Building the Kantorovich potential of three electrons on 6 sites of a Lieb lattice

A finite lattice model has three electrons, at most one per site. The sites are A (0,0), B (1,0), C (0,1), D (0,2), E (1,2), F (0,3):

  A B
  C
  D E
  F

The Coulomb pair energy 100/r is rounded to w = 100, 71, 50, 45, 33, 32 at squared distances r² = 1, 2, 4, 5, 9, 10. The mean occupations are ρ = A 0.35, B 0.3, C 0.25, D 0.75, E 0.65, F 0.7. A plan is a mixture of configurations (lists of occupied sites) with these means, and V is the least mean repulsion of any plan. No quantum state with these occupations has less.

The pair energies are
    B   C   D   E   F
A 100 100  50  45  33
B      71  45  50  32
C         100  71  50
D             100 100
E                  71

Given any potential u on the sites, call a configuration's repulsion minus its sum of u its net energy. If c is the lowest of the 20 net energies, averaging gives V ≥ c + Σ u_i ρ_i. Start from the potential of ρ less the one unit of charge nearest the site (its own first), rounded: u = A 85, B 84, C 137, D 166, E 138, F 125. The lowest is CEF, with c = 192 − 137 − 138 − 125 = −208, so V ≥ −208 + 390.9 = 182.9.

If every lowest configuration has at most k electrons in a set S, but ρ(S) > k, raising u on S by δ gains δ(ρ(S) − k), until a fuller configuration ties. Each step scans many sets for an S with a large gain. It lists the configurations that are lowest, then one that ties with them soonest and its present net energy.
1. S = AD has ρ = 1.1 but gets none from CEF. ADE has 2 there, at 195 − 85 − 166 − 138 = −194, so δ = 14/2 = 7. Now u = (92, 84, 137, 173, 138, 125), c = −208, V ≥ 190.6.
2. S = DEF has ρ = 2.1 but gets 2 from ADE, CEF. DEF has 3 there, at 271 − 173 − 138 − 125 = −165, so δ = 43. Now u = (92, 84, 137, 216, 181, 168), c = −294, V ≥ 194.9.
3. S = B has ρ = 0.3 but gets none from ADE, CEF, DEF. BDF has 1 there, at 177 − 84 − 216 − 168 = −291, so δ = 3. Now u = (92, 87, 137, 216, 181, 168), c = −294, V ≥ 195.8.
4. S = AF has ρ = 1.05 but gets 1 from ADE, BDF, CEF, DEF. ADF has 2 there, at 183 − 92 − 216 − 168 = −293, so δ = 1. Now u = (93, 87, 137, 216, 181, 169), c = −295, V ≥ 195.85.

The lowest configurations can now be mixed into ρ, and such a plan attains the bound:
probability | configuration | repulsion | sum of u
0.3 | ADE | 50 + 45 + 100 = 195 | 490
0.3 | BDF | 45 + 32 + 100 = 177 | 472
0.25 | CEF | 71 + 50 + 71 = 192 | 487
0.1 | DEF | 100 + 100 + 71 = 271 | 566
0.05 | ADF | 50 + 33 + 100 = 183 | 478
Hence V = 0.3·195 + 0.3·177 + 0.25·192 + 0.1·271 + 0.05·183 = 195.85, which is 59.36 below the mean field, Σ_{i<j} w_ij ρ_i ρ_j = 255.21. Relative to that 59.36, the gap was 22% initially, 8.8% after step 1, 1.6% after step 2 and 0.084% after step 3.

An error in the potential leaves the bound valid, at this price:
change | a lowest configuration | change in c | change in Σ u_i ρ_i | loss
u_D + 5 | ADE | −5 | 3.75 | 1.25
u_D − 5 | CEF | 0 | −3.75 | 3.75
u_F + 5 | ADF | −5 | 3.5 | 1.5
u_F − 5 | ADE | 0 | −3.5 | 3.5
u_E + 5 | ADE | −5 | 3.25 | 1.75
u_E − 5 | ADF | 0 | −3.25 | 3.25
u_A + 5 | ADE | −5 | 1.75 | 3.25
u_A − 5 | BDF | 0 | −1.75 | 1.75